Ground-state conditions on ⟨Z⟩ for the spin-1/2 XXZ model in a field on the bilayer kagome lattice, J = (0.3, 1), Δ = 0.5, h = 1.2

Spins 1/2 with Pauli matrices X, Y, Z sit on the infinite bilayer kagome lattice. Its 2D cell has six sites (A1 to A6), and A2(0,1) is A2 shifted by (0,1) cells. Each cell's 15 bonds form two symmetry classes:
class 1, J₁ = 0.3: A1–A2, A1–A2(0,1), A1–A3, A1–A3(−1,1), A2–A3, A2–A3(−1,0), A4–A5, A4–A5(−1,1), A4–A6, A4–A6(0,1), A5–A6, A5–A6(1,0) (in a layer, making separate nets)
class 2, J₂ = 1: A1–A4, A2–A6, A3–A5 (rungs, making dimers)
H = Σ J (XᵢXⱼ + YᵢYⱼ + Δ ZᵢZⱼ) − h Σ Zᵢ counts each bond once, with Δ = 0.5 and h = 1.2. Bound m, the mean of ⟨Z⟩ over the sites, from both sides, for every periodic state that has the least energy per site, e.

Bounds and ranges are rounded outwards (lower ends down, upper ends up), and a tiny safety margin can shift even round values. Widths and percentages come from the printed numbers.

Let t₁, t₂ be the means of ⟨XX + YY⟩ over each class, z₁, z₂ those of ⟨ZZ⟩ over each class and m that of ⟨Z⟩ over the sites. Then e = 0.6 t₁ + 0.5 t₂ + 0.3 z₁ + 0.25 z₂ − 1.2 m. Averaged over spin rotations about z, a bond has ⟨XX⟩ = ⟨YY⟩ = t/2. A ground state is stationary, ⟨[H, O]⟩ = 0 for any local O. It is also stable, ⟨P†[H, P]⟩ ≥ 0, as no local operator P can lower its energy (Bratteli–Kishimoto–Robinson). Both conditions are linear in the state, so they survive averaging over symmetries.

Call A1 site 0 and its neighbours A2, A3, A2(0,1), A3(−1,1), A4 sites 1 to 5. Then
  [H, X₀]/2i = −1.2 Y₀ + 0.15 Y₀Z₁ + 0.15 Y₀Z₂ + 0.15 Y₀Z₃ + 0.15 Y₀Z₄ + 0.5 Y₀Z₅ − 0.3 Z₀Y₁ − 0.3 Z₀Y₂ − 0.3 Z₀Y₃ − 0.3 Z₀Y₄ − Z₀Y₅
  [H, Y₀]/2i = 1.2 X₀ − 0.15 X₀Z₁ − 0.15 X₀Z₂ − 0.15 X₀Z₃ − 0.15 X₀Z₄ − 0.5 X₀Z₅ + 0.3 Z₀X₁ + 0.3 Z₀X₂ + 0.3 Z₀X₃ + 0.3 Z₀X₄ + Z₀X₅
For P = aX₀ + ibY₀, stability reads a²(1.2 m − 0.6 z₁ − 0.5 z₂ − 0.6 t₁ − 0.5 t₂) + 2ab(−1.2 + 1.1 m) + b²(1.2 m − 0.6 z₁ − 0.5 z₂ − 0.6 t₁ − 0.5 t₂) ≥ 0 for all real a and b. In particular a = ±b gives 4.6 m − 1.2 z₁ − z₂ − 1.2 t₁ − t₂ − 2.4 ≥ 0 and 0.2 m − 1.2 z₁ − z₂ − 1.2 t₁ − t₂ + 2.4 ≥ 0.

Any state bounds e from above. These repeat a unit along the given cell vectors, perhaps with commuting or disjoint gates on top, so that interval arithmetic can evaluate them on the infinite lattice.
optimized unit | repeated by | e ≤
six unentangled spins | (1,0) (0,1) | −1.0666
six spins with 15 commuting gates exp(−iθSᶻSᶻ), one a bond, in local axes | (1,0) (0,1) | −1.3050
two 12-site clusters | (2,−2) (1,1) | −1.3341
two 12-site clusters joined by eight 3-site gates | (2,−4) (1,0) | −1.3546

The matrix ⟨P†Q⟩ over any list of operators is positive semidefinite in every state. A ground state averaged over symmetries keeps its energy, so entries can be equated under translations and 24 point operations, and many vanish or coincide by spin symmetries and time reversal. Optimizing over the remaining entries, or moments, is a semidefinite program, whose dual certificate is verified in interval arithmetic. The list is centred on A1, with 1 included, and reach is the sum of an operator's sites' distances from the centre, in bonds. This positivity uses X, Y, Z to reach 3 (120); H's own bond strings to reach 3 (69); other Pauli strings on bonds to reach 2 (42); products of spins two steps apart to reach 2 (180). Stability uses X, Y, Z to reach 2 (54); bond strings to reach 1 (45). The equations come from those short products O of two listed operators whose commutator needs no new moment. Each row minimizes and maximizes m, and also e where no trial energy is assumed.
row | constraints | moments | equations | m | width, of the possible 2 | e | seconds for m
1 | positivity, and e at most the unentangled state's | 1040 | 0 | −0.157 to 0.715 | 44% | ≥ −1.4435 | 3
2 | positivity, and e at most the best trial state's | 1040 | 0 | −0.015 to 0.410 | 21% | ≥ −1.4435 | 3
3 | positivity and stationarity, with no trial state | 1040 | 6 | −1.000 to 1.000 | 100% | −1.4434 to 1.7501 | 2
4 | row 3, and stability for P on one site | 1040 | 6 | −0.127 to 1.000 | 56% | −1.4434 to −0.6499 | 2
5 | row 3, and stability for sums of one-site operators | 1077 | 8 | −0.081 to 0.718 | 40% | −1.4434 to −0.6902 | 3
6 | row 5, with bond strings in those sums | 1315 | 36 | −0.019 to 0.421 | 22% | −1.4426 to −1.2165 | 4
7 | row 6 without stationarity | 1315 | 0 | −0.023 to 0.421 | 22% | −1.4435 to −1.2149 | 4
8 | row 6, and e at most the best trial state's | 1315 | 36 | −0.010 to 0.407 | 21% | ≥ −1.4426 | 5
9 | row 8 with longer lists | 2984 | 120 | −0.007 to 0.374 | 19% | ≥ −1.4107 | 40

Row 9 takes H's own bond strings to reach 4 (87); three-spin products to reach 2 (270) for positivity and X, Y, Z to reach 3 (120); bond strings to reach 2 (63) for stability. The trial energy alone (row 2) leaves a window of 0.425, stability and stationarity alone (row 6) leave 0.44, and together (row 8) they leave 0.417. With no wavefunction at all, the conditions prove e ≤ −1.2165, which beats the unentangled state but not the best one.

The rows' certificates aren't printed. Row 9 gives the best lower bound on e, and a trial state the best upper one. So −1.4107 ≤ e ≤ −1.3546, which is 0.2880 to 0.3441 below the unentangled state's −1.0666.
The result is −0.007 ≤ m ≤ 0.374, from row 9. The unentangled state has 0.444, which is ruled out, and the best trial state has 0.119. Row 8 also bounds other symmetry-averaged means:
mean | proved range
t₁ | −0.537 to −0.223
t₂ | −1.915 to −1.122
z₁ | −0.214 to 0.092
XX on A1–A5 (2 steps apart) | 0.098 to 0.243
XX on A1–A2(1,0) (2 steps apart) | −0.256 to 0.430
XX on A1–A1(1,0) (3 steps apart) | −0.558 to 0.537

At other fields, row 6 needs no trial state to give:
h | m | e | width of e's range, relative to its lower end
0.45 | −0.058 to 0.179 | −1.3801 to −1.1831 | 14%
0.7 | −0.042 to 0.243 | −1.3890 to −1.1925 | 14%
0.95 | −0.030 to 0.323 | −1.4071 to −1.2041 | 14%
1.45 | 0.003 to 0.537 | −1.4948 to −1.2396 | 17%
1.7 | 0.101 to 0.665 | −1.5665 to −1.2915 | 18%
2.2 | 0.392 to 0.870 | −1.7941 to −1.6527 | 7.9%